Three different atoms in a one-dimensional trap

Atoms A, B and C of masses 4, 3 and 1 move on a continuous line, each in a harmonic trap with ħ = ω = 1. Pairs repel by gδ(x − x′), with g(AB) = 10, g(AC) = 5 and g(BC) = 1. E is the lowest level of even parity of the internal motion, without the centre of mass's ½.

Bounds are rounded outwards (lower ones down, upper ones up). Gaps come from the printed numbers.

In mass-scaled coordinates this is a plane oscillator, where a pair of reduced mass μ makes a δ line of strength γ = g√μ: 10√(12/7) = 13.093 for AB, 5√(4/5) = 4.4721 for AC and 1√(3/4) = 0.86603 for BC. Each ordering fills a wedge of angle φ, with cos²φ = (12/7) × (4/5)/4² = 3/35 (72.976°) for BAC, cos²φ = (12/7) × (3/4)/3² = 1/7 (67.792°) for ABC and cos²φ = (4/5) × (3/4)/1² = 3/5 (39.232°) for ACB. Free levels are 1, 3, 3, 3, 5, 5, 5, 5, …, and hard cores on all three pairs give 1 + 180°/72.976° in BAC, so 1 ≤ E ≤ 3.467.

In the free state with (0, 0) quanta along and across AB, √π V = 13.093 + 4.4721 + 0.86603 ≈ 18.431, so first order estimates 1 + 18.431/√π = 11.399, beyond even the hard-core value.

Weinstein weakens each line by letting it act on only n Hermite modes. With G their free resolvent, each negative eigenvalue of 1/γ + G(ε) is a level lifted above ε. Take ε = 2.35 and the mode exp(−x²/2), which leaves 1.85 for the motion across. On one line G = Γ(−0.675)/2Γ(−0.175) = 0.3135. Between lines √π G = Σⱼ C(2j, j) 4⁻ʲ cos²ʲφ/(2j + 1 − ε):
AB and AC: −1/1.35 + (3/70)/0.65 + (27/9800)/2.65 + 0.000197/4.65 + 1.48×10⁻⁵/6.65 + …, so the whole series gives G = −0.3801
AB and BC: −1/1.35 + (1/14)/0.65 + (3/392)/2.65 + (5/5488)/4.65 + 0.000114/6.65 + …, so G = −0.3542
AC and BC: −1/1.35 + (3/10)/0.65 + (27/200)/2.65 + (27/400)/4.65 + (567/16000)/6.65 + …, so G = −0.1153.
On AB, AC and BC, 1/γ + G = [[0.0764 + 0.3135, −0.3801, −0.3542], [−0.3801, 0.2236 + 0.3135, −0.1153], [−0.3542, −0.1153, 1.1547 + 0.3135]], with eigenvalues −0.0063, 0.827 and 1.57. Of one free level under 2.35, none can stay, so E ≥ 2.35. At 2.4, [[0.443, −0.362, −0.334], [−0.362, 0.591, −0.078], [−0.334, −0.078, 1.522]] lifts zero of one, too few.

Rayleigh–Ritz with polynomials in each wedge's polar coordinates gives upper bounds. Gaps are relative to the shift from 1, about 1.92.
n | trial functions | lower | upper | gap | time
1 | 7 | 2.35 | 3.16 | 42% | 70 ms
2 | 19 | 2.882 | 2.925 | 2.2% | 80 ms
4 | 61 | 2.9167 | 2.9222 | 0.29% | 0.097 s
8 | 127 | 2.9209 | 2.9222 | 0.068% | 0.17 s
16 | 271 | 2.92179 | 2.92212 | 0.017% | 0.34 s
32 | 433 | 2.922021 | 2.922115 | 0.0049% | 0.78 s
So 2.922021 ≤ E ≤ 2.922115. Eight modes give 1.949 without AB (whose trial ⟨V⟩ is 0.075), 2.203 without AC (whose trial ⟨V⟩ is 0.116) and 2.525 without BC (whose trial ⟨V⟩ is 0.260).

The same methods enclose the other low levels of this symmetry.
level | free | bounds (lower at n = 8) | all cores hard
second | 3 | [3.311190, 3.311256] | 1 + 180°/67.792° ≈ 3.655 in ABC
third | 3 | [4.39597, 4.39614] | 3 + 180°/72.976° ≈ 5.467 in BAC
fourth | 3 | [4.8474, 4.8515] | 1 + 180°/39.232° ≈ 5.588 in ACB
fifth | 5 | [5.28699, 5.28720] | 3 + 180°/67.792° ≈ 5.655 in ABC
sixth | 5 | [5.682823, 5.682824] | 1 + 360°/72.976° ≈ 5.933 in BAC

Scaling all couplings:
g(AB), g(AC), g(BC) | lower at n = 16 | upper
1, 0.5, 0.1 | 1.715360 | 1.715458
5, 2.5, 0.5 | 2.58363 | 2.58404
20, 10, 2 | 3.20241 | 3.20260
100, 50, 10 | 3.443972 | 3.443999